Order of two Bloch levels at Γ in a body-centred tetragonal lattice with space group I4₁/amd

A particle in the infinite continuum has H = −∇² + V, with

V = 0.5 C₁ + 0.5 C₂
C₁ = cos x cos z − sin y sin z
C₂ = cos 2x sin y sin z + cos x cos 2y cos z

The coordinates are the phases bᵢ·r of the conventional cell's reciprocal basis, so ∇² = ∂x² + ∂y² + 0.25∂z², with energies in units of ħ²b₁²/2m. Reciprocal vectors G = (h, j, l) have integer entries with h + j + l even, and |G|² = h² + j² + 0.25l².

At Bloch vector k = (0, 0, 0), sector A is even under (x, y, z) → (−x, y, z), and odd under (−y + π/2, −x + 3π/2, z + π/2) and (x, y + π, −z). Sector B is even under (−x, y, z) and (x, y + π, −z), and odd under (−y + π/2, −x + 3π/2, z + π/2). Bound their lowest levels, E_A and E_B, and Δ = E_B − E_A.

Bounds are rounded outwards (lower ones down, upper ones up). Percentages, and bounds on Δ for this V, come from the printed numbers.

Term by term V ≥ −(0.5×2 + 0.5×2) = −2, and subdividing the cell proves V ≥ v = −1.01.

Sector A has symmetrized waves of kinetic energy 1, 1.25, 2, …, of which ten are needed.

function | kinetic energy t | mean square
f₁ = sin 2z | 1 | 1/2
f₂ = cos x sin z − sin y cos z | 1.25 | 1/2
f₃ = cos x sin y | 2 | 1/4
f₄ = cos x sin 3z + sin y cos 3z | 3.25 | 1/2
f₅ = cos 2x sin 2z − cos 2y sin 2z | 5 | 1/2
f₆ = cos 2x sin y cos z + cos x cos 2y sin z | 5.25 | 1/4
f₇ = cos 2x sin y cos 3z − cos x cos 2y sin 3z | 7.25 | 1/4
f₈ = cos 2x cos 2y sin 2z | 9 | 1/8
f₉ = cos 3x sin y − cos x sin 3y | 10 | 1/2
f₁₀ = cos 3x sin y cos 2z + cos x sin 3y cos 2z | 11 | 1/4

C₁f₁ = (1/2) f₂ + (1/2) f₄
C₂f₁ = (1/2) f₆ − (1/2) f₇
Vf₁ = 0.25 f₂ + 0.25 f₄ + 0.25 f₆ − 0.25 f₇
C₁f₂ = (1/2) f₁ − f₃ + (1/4) f₅
C₂f₂ = (1/2) f₃ − (1/4) f₅ + (1/2) f₈ + (1/4) f₉ − (1/4) f₁₀
Vf₂ = 0.25 f₁ − 0.25 f₃ + 0.25 f₈ + 0.125 f₉ − 0.125 f₁₀

So f₁ has energy θ = 1, and squared couplings (after normalization) w₂ = 0.25² = 0.0625, w₄ = 0.25² = 0.0625, w₆ = 0.25²/2 = 0.03125 and w₇ = 0.25²/2 = 0.03125. Orthogonal to f₁ and f₂, H ≥ t + v ≥ 2 − 1.01 = 0.99. So E = 0.762 is a lower bound if the Schur complement of H − E on f₁ and f₂ is nonnegative. Each other function lowers that by at most the product of its couplings over t + v − E, which leaves 1/2 × [[a, b], [b, c]], with
a = 0.238 − 0.0625/1.478 − 0.03125/3.478 − 0.03125/5.478 ≥ 0.181
c = 0.488 − 0.03125/0.228 − 0.015625/7.228 − 0.015625/8.228 − 0.0078125/9.228 ≥ 0.346
b = 0.25
As a > 0 and ac ≥ b², E_A ≥ 0.762. From above, f₁ + u f₂ has energy (1 + 0.5 u + 1.25 u²)/(1 + u²), and u = −0.62 gives E_A ≤ 0.846.

Sector B starts at t = 1, 1.25, 3.25, …, of which nine are needed.

function | t | mean square
g₁ = cos 2z | 1 | 1/2
g₂ = cos x cos z + sin y sin z | 1.25 | 1/2
g₃ = cos x cos 3z − sin y sin 3z | 3.25 | 1/2
g₄ = cos 2x + cos 2y | 4 | 1
g₅ = cos 2x cos 2z − cos 2y cos 2z | 5 | 1/2
g₆ = cos 2x sin y sin z − cos x cos 2y cos z | 5.25 | 1/4
g₇ = cos 2x sin y sin 3z + cos x cos 2y cos 3z | 7.25 | 1/4
g₈ = cos 2x cos 2y cos 2z | 9 | 1/8
g₉ = cos 3x sin y sin 2z + cos x sin 3y sin 2z | 11 | 1/4

C₁g₁ = (1/2) g₂ + (1/2) g₃
C₂g₁ = −(1/2) g₆ + (1/2) g₇
Vg₁ = 0.25 g₂ + 0.25 g₃ − 0.25 g₆ + 0.25 g₇
C₁g₂ = (1/2) g₁ + (1/4) g₄ + (1/4) g₅
C₂g₂ = (1/4) g₄ − (1/4) g₅ + (1/2) g₈ + (1/4) g₉
Vg₂ = 0.25 g₁ + 0.25 g₄ + 0.25 g₈ + 0.125 g₉

Here θ = 1, and w₂ = 0.25² = 0.0625, w₃ = 0.25² = 0.0625, w₆ = 0.25²/2 = 0.03125 and w₇ = 0.25²/2 = 0.03125. Keeping g₁ and g₂, with E = 0.787 below 3.25 − 1.01:
a = 0.213 − 0.0625/1.453 − 0.03125/3.453 − 0.03125/5.453 ≥ 0.1552
c = 0.463 − 0.125/2.203 − 0.015625/7.203 − 0.0078125/9.203 ≥ 0.4032
b = 0.25
As a > 0 and ac ≥ b², E_B ≥ 0.787. From above, g₁ + u g₂ has energy (1 + 0.5 u + 1.25 u²)/(1 + u²), and u = −0.62 gives E_B ≤ 0.846.

So far −0.059 ≤ Δ ≤ 0.084, which leaves the order open. Now let P project on a sector's n functions of least kinetic energy, listed above or not. Ritz's upper bound ignores the rest. Schur's lower bound keeps the couplings to them, but lowers V to −1.01 among them. Aronszajn's lowers W = V + 1.01 ≥ 0 to WP(PWP)⁻¹PW, and also bounds the second level, which Temple's inequality needs.

sector | n | Ritz (upper) | Schur | Aronszajn | Temple | (upper − best lower)/splitting | time
A | 1 | 1.00 | 0.16 | 0.22 | no bound | 1.5×10⁴% | 5 ms
A | 3 | 0.838 | 0.795 | 0.797 | 0.647 | 770% | 5 ms
A | 7 | 0.8152 | 0.8093 | 0.8093 | 0.7495 | 111% | 5 ms
A | 17 | 0.810022 | 0.809998 | 0.809999 | 0.809500 | 0.43% | 5 ms
A | 38 | 0.81000092 | 0.81000056 | 0.81000056 | 0.80998534 | 0.0068% | 8 ms
A | 84 | 0.81000058 | 0.81000057 | 0.81000057 | 0.81000056 | 0.00019% | 16 ms
B | 1 | 1.00 | 0.16 | 0.22 | −12.15 | 1.5×10⁴% | 5 ms
B | 3 | 0.827 | 0.799 | 0.800 | 0.659 | 507% | 5 ms
B | 7 | 0.8094 | 0.8040 | 0.8041 | 0.7525 | 99.6% | 5 ms
B | 16 | 0.804703 | 0.804677 | 0.804677 | 0.804071 | 0.49% | 5 ms
B | 37 | 0.80467914 | 0.80467871 | 0.80467871 | 0.80466253 | 0.0081% | 8 ms
B | 84 | 0.80467874 | 0.80467873 | 0.80467873 | 0.80467872 | 0.00019% | 16 ms

Hence −0.00532185 ≤ Δ ≤ −0.00532183, and B is lower. Among all the levels at this k (uncertified), E_A is band 3 and E_B is band 2.

First-order perturbation theory gives Δ = 0, missing the splitting. Second order gives 1 − 0.0625/0.25 − 0.0625/2.25 − 0.03125/4.25 − 0.03125/6.25 ≈ 0.709869 for A, which is provably too low, by about 1882% of |Δ|. For B it gives 1 − 0.0625/0.25 − 0.0625/2.25 − 0.03125/4.25 − 0.03125/6.25 ≈ 0.709869, which is provably too low, by about 1782% of |Δ|.

With λV in place of V, second order predicts Δ ≈ 0 at every λ.

λ | certified Δ
−1 | [−0.00533, −0.00532]
0.25 | [−0.000049, −0.000048]
0.5 | [−0.000591, −0.000590]
1 | [−0.00533, −0.00532]
2 | [−0.0363, −0.0362]
4 | [−0.191, −0.190]